The saturation field of a Heisenberg magnet on the infinite square lattice of coupled ladders

Site i has spin sᵢ and spin vector Sᵢ (ħ = 1), for which its name also stands. Letters name the sites of a cell, subscripts give the cell's coordinates, and H is the sum of h over all translations. When −BΣᵢ Sᵢᶻ is added, the fully polarized state is a ground state exactly when B ≥ B*. Enclose B* for
  (a) h = 2a₀₀·b₀₀ + a₁₀·b₀₀ + 2a₀₀·a₀₁ + 2b₀₀·b₀₁, with all spins 3/2
  (b) h = a₀₀·b₀₀ + a₁₀·b₀₀ + a₀₀·a₀₁ + b₀₀·b₀₁, with all spins 1/2
  (c) h = a₀₀·b₀₀ + 2a₁₀·b₀₀ + a₀₀·a₀₁ + b₀₀·b₀₁, with all spins 3/2
  (d) h = 2a₀₀·b₀₀ + 3a₁₀·b₀₀ + a₀₀·a₀₁ + b₀₀·b₀₁, with all spins 1/2

(a) Put nᵢ = sᵢ − Sᵢᶻ ≥ 0 and let J be the couplings. Counted from the polarized state, the energy is Σ Jnᵢnⱼ + Σ (B − Σⱼ Jsⱼ)nᵢ plus the transverse exchange. With |A|² = A†A, that exchange is the cross part of W/2, where
  W = 2|a₀₀⁺ + b₀₀⁺|² + |b₀₀⁺ + a₁₀⁺|² + 2|a₀₀⁺ + a₀₁⁺|² + 2|b₀₀⁺ + b₀₁⁺|² + translates.
The rest of W is Σ κᵢSᵢ⁻Sᵢ⁺, and Sᵢ⁻Sᵢ⁺ = nᵢ(2sᵢ + 1 − nᵢ) ≤ 2sᵢnᵢ. Both W and Σ Jnᵢnⱼ are nonnegative and can be dropped. So no number of flips lowers the energy once B ≥ Σⱼ Jsⱼ + κᵢsᵢ at every site:
site | Σⱼ Jsⱼ | κᵢ | field
a | 21/2 | 2 + 1 + 2 + 2 = 7 | 21
b | 21/2 | 2 + 1 + 2 + 2 = 7 | 21
So B* ≤ 21.

One magnon, made by Σ uᵢSᵢ⁻, lowers the energy if B < Σ Jsᵢsⱼ(uᵢ − uⱼ)²/Σ sᵢuᵢ². With u = (1, −1), changing sign from cell to cell along y,
  B* ≥ [(63/4)·2²]/[3·1²] = 21. The bounds meet, so B* = 21.

(b) Now
  W = |a₀₀⁺ + b₀₀⁺|² + |b₀₀⁺ + a₁₀⁺|² + |a₀₀⁺ + a₀₁⁺|² + |b₀₀⁺ + b₀₁⁺|² + translates.
It is enough that B reach these fields:
site | Σⱼ Jsⱼ | κᵢ | field
a | 2 | 1 + 1 + 1 + 1 = 4 | 4
b | 2 | 1 + 1 + 1 + 1 = 4 | 4
So B* ≤ 4.

With u = (1, −1), changing sign from cell to cell along y,
  B* ≥ [2²]/[1²] = 4. The bounds meet, so B* = 4.

(c) Now
  W = |a₀₀⁺ + b₀₀⁺|² + 2|b₀₀⁺ + a₁₀⁺|² + |a₀₀⁺ + a₀₁⁺|² + |b₀₀⁺ + b₀₁⁺|² + translates.
It is enough that B reach these fields:
site | Σⱼ Jsⱼ | κᵢ | field
a | 15/2 | 1 + 2 + 1 + 1 = 5 | 15
b | 15/2 | 1 + 2 + 1 + 1 = 5 | 15
So B* ≤ 15.

With u = (1, −1), changing sign from cell to cell along y,
  B* ≥ [(45/4)·2²]/[3·1²] = 15. The bounds meet, so B* = 15.

(d) Now
  W = 2|a₀₀⁺ + b₀₀⁺|² + 3|b₀₀⁺ + a₁₀⁺|² + |a₀₀⁺ + a₀₁⁺|² + |b₀₀⁺ + b₀₁⁺|² + translates.
It is enough that B reach these fields:
site | Σⱼ Jsⱼ | κᵢ | field
a | 7/2 | 2 + 3 + 1 + 1 = 7 | 7
b | 7/2 | 2 + 3 + 1 + 1 = 7 | 7
So B* ≤ 7.

With u = (1, −1), changing sign from cell to cell along y,
  B* ≥ [(7/4)·2²]/[1²] = 7. The bounds meet, so B* = 7.